Ground-state conditions on ⟨Z⟩ for the spin-1/2 XYZ model in a field on a six-coordinated cubic net, J = (0.2, 1), η = 0.8, Δ = 0.4, h = 3

Spins 1/2 with Pauli matrices X, Y, Z sit on an infinite six-coordinated cubic net. Its 3D cell has eight sites (A1 to A8), and A7(0,−1,0) is A7 shifted by (0,−1,0) cells. Each cell's 24 bonds form two symmetry classes:
class 1, J₁ = 0.2: A1–A7(0,−1,0), A1–A7(−1,−1,0), A1–A7(0,−1,1), A2–A3, A2–A3(−1,1,0), A2–A3(0,1,1), A4–A8(0,0,2), A4–A8(0,1,2), A4–A8(−1,1,2), A5–A6(−2,0,0), A5–A6(−2,1,0), A5–A6(−2,1,1) (making sheets)
class 2, J₂ = 1: A1–A2, A1–A4, A1–A5, A2–A4, A2–A5, A3–A6, A3–A7, A3–A8, A4–A5, A6–A7, A6–A8, A7–A8 (making tetrahedra)
H = Σ J (XᵢXⱼ + η YᵢYⱼ + Δ ZᵢZⱼ) − h Σ Zᵢ counts each bond once, with η = 0.8, Δ = 0.4 and h = 3. Bound m, the mean of ⟨Z⟩ over the sites, from both sides, for every periodic state that has the least energy per site, e.

Bounds and ranges are rounded outwards (lower ends down, upper ends up). Widths and percentages come from the printed numbers.

Let x₁, x₂ be the means of ⟨XX⟩ over each class, y₁, y₂ those of ⟨YY⟩ over each class, z₁, z₂ those of ⟨ZZ⟩ over each class and m that of ⟨Z⟩ over the sites. Then e = 0.3 x₁ + 1.5 x₂ + 0.24 y₁ + 1.2 y₂ + 0.12 z₁ + 0.6 z₂ − 3m. A ground state is stationary, ⟨[H, O]⟩ = 0 for any local O. It is also stable, ⟨P†[H, P]⟩ ≥ 0, as no local operator P can lower its energy (Bratteli–Kishimoto–Robinson). Both conditions are linear in the state, so they survive averaging over symmetries.

Call A1 site 0 and its neighbours A7(0,−1,0), A7(−1,−1,0), A7(0,−1,1), A2, A4, A5 sites 1 to 6. Then
  [H, X₀]/2i = −3Y₀ + 0.08 Y₀Z₁ + 0.08 Y₀Z₂ + 0.08 Y₀Z₃ + 0.4 Y₀Z₄ + 0.4 Y₀Z₅ + 0.4 Y₀Z₆ − 0.16 Z₀Y₁ − 0.16 Z₀Y₂ − 0.16 Z₀Y₃ − 0.8 Z₀Y₄ − 0.8 Z₀Y₅ − 0.8 Z₀Y₆
  [H, Y₀]/2i = 3X₀ − 0.08 X₀Z₁ − 0.08 X₀Z₂ − 0.08 X₀Z₃ − 0.4 X₀Z₄ − 0.4 X₀Z₅ − 0.4 X₀Z₆ + 0.2 Z₀X₁ + 0.2 Z₀X₂ + 0.2 Z₀X₃ + Z₀X₄ + Z₀X₅ + Z₀X₆
For P = aX₀ + ibY₀, stability reads a²(3m − 0.24 z₁ − 1.2 z₂ − 0.48 y₁ − 2.4 y₂) + 2ab(−3 + 1.44 m) + b²(3m − 0.24 z₁ − 1.2 z₂ − 0.6 x₁ − 3x₂) ≥ 0 for all real a and b. In particular a = ±b gives 8.88 m − 0.48 z₁ − 2.4 z₂ − 0.48 y₁ − 2.4 y₂ − 0.6 x₁ − 3x₂ − 6 ≥ 0 and 3.12 m − 0.48 z₁ − 2.4 z₂ − 0.48 y₁ − 2.4 y₂ − 0.6 x₁ − 3x₂ + 6 ≥ 0.

Any state bounds e from above. These repeat a unit along the given cell vectors, perhaps with commuting or disjoint gates on top, so that interval arithmetic can evaluate them on the infinite lattice.
optimized unit | repeated by | e ≤
eight unentangled spins | (1,0,0) (0,1,0) (0,0,1) | −2.2802
eight spins with 24 commuting gates exp(−iθSᶻSᶻ), one a bond, in local axes | (1,0,0) (0,1,0) (0,0,1) | −2.2843
one 16-site cluster | (1,0,0) (1,−1,1) (0,1,1) | −2.2841
one 16-site cluster joined by four 4-site gates | (1,0,0) (1,−1,1) (0,1,1) | −2.2842

The matrix ⟨P†Q⟩ over any list of operators is positive semidefinite in every state. A ground state averaged over symmetries keeps its energy, so entries can be equated under translations and 48 point operations, and many vanish or coincide by spin symmetries and time reversal. Optimizing over the remaining entries, or moments, is a semidefinite program, whose dual certificate is verified in interval arithmetic. The list is centred on A1, with 1 included, and reach is the sum of an operator's sites' distances from the centre, in bonds. This positivity uses X, Y, Z to reach 2 (93); H's own bond strings to reach 3 (99); other Pauli strings on bonds to reach 2 (54). Stability uses X, Y, Z to reach 1 (21); bond strings to reach 1 (54). The equations come from those short products O of two listed operators whose commutator needs no new moment. Each row minimizes and maximizes m, and also e where no trial energy is assumed.
row | constraints | moments | equations | m | width, of the possible 2 | e | seconds for m
1 | positivity, and e at most the unentangled state's | 1046 | 0 | 0.946 to 1.000 | 2.7% | ≥ −2.2854 | 2
2 | positivity, and e at most the best trial state's | 1046 | 0 | 0.979 to 1.000 | 1.1% | ≥ −2.2854 | 2
3 | positivity and stationarity, with no trial state | 1046 | 8 | −0.997 to 0.999 | 99.8% | −2.2854 to 3.7271 | 1
4 | row 3, and stability for P on one site | 1046 | 8 | 0.979 to 0.999 | 1.0% | −2.2854 to −2.2819 | 2
5 | row 3, and stability for sums of one-site operators | 1046 | 8 | 0.986 to 0.999 | 0.65% | −2.2854 to −2.2843 | 3
6 | row 5, with bond strings in those sums | 1238 | 23 | 0.987 to 0.999 | 0.60% | −2.2854 to −2.2843 | 4
7 | row 6 without stationarity | 1238 | 0 | 0.987 to 0.999 | 0.60% | −2.2854 to −2.2843 | 3
8 | row 6, and e at most the best trial state's | 1238 | 23 | 0.987 to 0.999 | 0.60% | ≥ −2.2854 | 4
9 | row 8 with longer lists | 3409 | 23 | 0.988 to 0.999 | 0.55% | ≥ −2.2854 | 57

Row 9 takes products of spins two steps apart to reach 2 (324) for positivity. The trial energy alone (row 2) leaves a window of 0.021, stability and stationarity alone (row 6) leave 0.012, and together (row 8) they leave 0.012.

The rows' certificates aren't printed. Row 1 gives the best lower bound on e, and a trial state the best upper one. So −2.2854 ≤ e ≤ −2.2843.
The result is 0.988 ≤ m ≤ 0.999, from row 9. The unentangled state has 0.987, which is ruled out, and the best trial state has 0.999. Row 8 also bounds other symmetry-averaged means:
mean | proved range
x₁ | −0.054 to −0.015
x₂ | −0.031 to −0.026
y₁ | 0.015 to 0.035
XX on A1–A3 (2 steps apart) | −0.009 to 0.026
XX on A1–A1(1,0,0) (2 steps apart) | −0.010 to 0.052
XX on A1–A2(0,−1,0) (3 steps apart) | −0.042 to 0.041 (valid, but the solve stopped short)

At other fields, row 6 needs no trial state to give:
h | m | e | width of e's range, relative to its lower end
1 | −0.064 to 0.523 | −1.2758 to −0.8779 | 31%
2 | 0.254 to 0.783 | −1.5920 to −1.3455 | 15%
4 | 0.999 to 1.000 | −3.2836 to −3.2834 | 0.0061%
5 | 0.999 to 1.000 | −4.2829 to −4.2827 | 0.0047%
7 | 0.999 to 1.000 | −6.2821 to −6.2820 | 0.0016%